Is Seidl's plan optimal for two electrons with a softened Coulomb repulsion?

On a continuous line, the unit cells from x = 0 to 9 have constant densities ρ = A 0.05, B 0.05, C 0.1, D 0.1, E 0.1, F 0.15, G 0.35, H 0.75, J 0.35. Pairs at distance d repel with w = 1/√(d² + 12.25). V is the least mean repulsion of any plan, a joint distribution of the 2 positions with density ρ.

Bounds on V are rounded outwards (lower ones down, upper ones up), and percentages come from the printed numbers. Numbers after “at least” are rounded down, and those after “within” up, as is the constant κ.

With ∫xρ = 12.85 and ∫x²ρ ≈ 90.97, the mean d² of a pair is at most 2(90.97 − 165.12/2) ≈ 16.8, which would need a fixed centre of mass. As w is falling and convex in d², V ≥ 0.185.

The running totals of ρ are 0.05, 0.1, 0.2, 0.3, 0.4, 0.55, 0.9, 1.65, 2. Seidl's plan puts particles where they reach t and t + 1, for t uniform in (0, 1), moving linearly through
t | positions | repulsion, at the unrounded positions
0 | 0, 7.13 | 0.126
0.05 | 1, 7.2 | 0.140
0.1 | 2, 7.27 | 0.158
0.2 | 3, 7.4 | 0.178
0.3 | 4, 7.53 | 0.201
0.4 | 5, 7.67 | 0.227
0.55 | 6, 7.87 | 0.252
0.65 | 6.29, 8 | 0.257
0.9 | 7, 8.71 | 0.257
1 | 7.13, 9 | 0.252
Integrating over t gives V ≤ 0.2221691. The plan would be optimal if w were convex in d, but w is concave below d ≈ 2.47. The tangent at d = 4.46 stays under w down to 0, and using it on that stretch makes w convex and gives V ≥ 0.2144350. The two differ because neighbours come within 1.72.

A plan on cell centres becomes a continuous one, with the same distances, when all particles slide together across their cells. This one gives V ≤ 0.2222:
probability | cells | d | repulsion, rounded
0.05 | AH | 7 | 0.1278
0.05 | BH | 6 | 0.1440
0.1 | CH | 5 | 0.1638
0.1 | DH | 4 | 0.1881
0.1 | EJ | 4 | 0.1881
0.15 | FJ | 3 | 0.2169
0.25 | GH | 1 | 0.2747
0.1 | GJ | 2 | 0.2481
0.1 | HH | 0 | 0.2857

For a lower bound, take any plan and round each coordinate up or down at random, independently and without bias, to a mesh of spacing h. That adds a variance of h²/6 on average, so if w″ ≤ κ the repulsion rises by at most κh²/6 for each pair. Here w″ peaks at d² = 18.375, and κ = 0.00473 suffices. Whatever the plan, each cell's weight goes equally to its ends, giving node occupations m. So for any potential u on the nodes, the rounded plan costs at least the mesh bound, Σmu + min(repulsion − Σu), minimized over all their configurations. For h = 1, with an optimal u rounded:
x = 0, 1, 2, 3, 4, 5, 6, 7, 8, 9: m = 0.025, 0.05, 0.075, 0.1, 0.1, 0.125, 0.25, 0.55, 0.55, 0.175; u = 0, 0.0133, 0.0294, 0.0493, 0.0736, 0.1024, 0.1335, 0.1579, 0.1447, 0.1135
Rounded down, Σmu is 0.24762 and the minimum is −0.03023, with particles at 1 and 8.

Finer meshes, with upper bounds from sliding plans across cells of side h (the best of which stands for V in gap/V), give
h | nodes | mesh bound | κh²/6, rounded up | V ≥ | V ≤ | gap/V | time
1 | 10 | 0.2173 | 0.0008 | 0.2165 | 0.2222 | 2.6% | 0.01 s
1/2 | 19 | 0.21912 | 0.00020 | 0.21892 | 0.22023 | 0.60% | <0.01 s
1/4 | 37 | 0.21941 | 0.00005 | 0.21936 | 0.21969 | 0.15% | 0.01 s
1/8 | 73 | 0.219512 | 0.000013 | 0.219499 | 0.219577 | 0.036% | 0.02 s
1/16 | 145 | 0.2195331 | 0.0000031 | 0.2195300 | 0.2195500 | 0.0091% | 0.05 s
1/32 | 289 | 0.2195385 | 0.0000008 | 0.2195377 | 0.2195428 | 0.0023% | 0.1 s

In the finest mesh plan, particles can coincide, and the centre of mass has variance 1.1, against 1.5 in Seidl's. A particle's mean distance to its nearest neighbour, by its cell, is (uncertified)
cell | A | B | C | D | E | F | G | H | J
Seidl's plan | 6.67 | 5.73 | 4.83 | 3.97 | 3.10 | 2.27 | 1.74 | 3.34 | 1.74
mesh plan | 6.92 | 6.02 | 5.15 | 4.33 | 3.56 | 2.93 | 1.52 | 2.58 | 2.89

The best of these bounds are 0.2195377 ≤ V ≤ 0.2195428, so Seidl's plan is too high by at least 1.1%. Changing the range in w = 1/√(d² + s), and taking the better of the mesh h = 1/16 and the bounds from Seidl's plan:
s | V ≥ | V ≤ | Seidl's plan | which is
1 | 0.3761 | 0.3762 | 0.3762 | optimal, as the tangent at d = 1.28 leaves w unchanged at all its distances
4 | 0.303257 | 0.303363 | 0.303466 | too high by at least 0.033%
30.25 | 0.1570 | 0.1571 | 0.1596 | too high by at least 1.5%
110.25 | 0.09017 | 0.09019 | 0.09113 | too high by at least 1.0%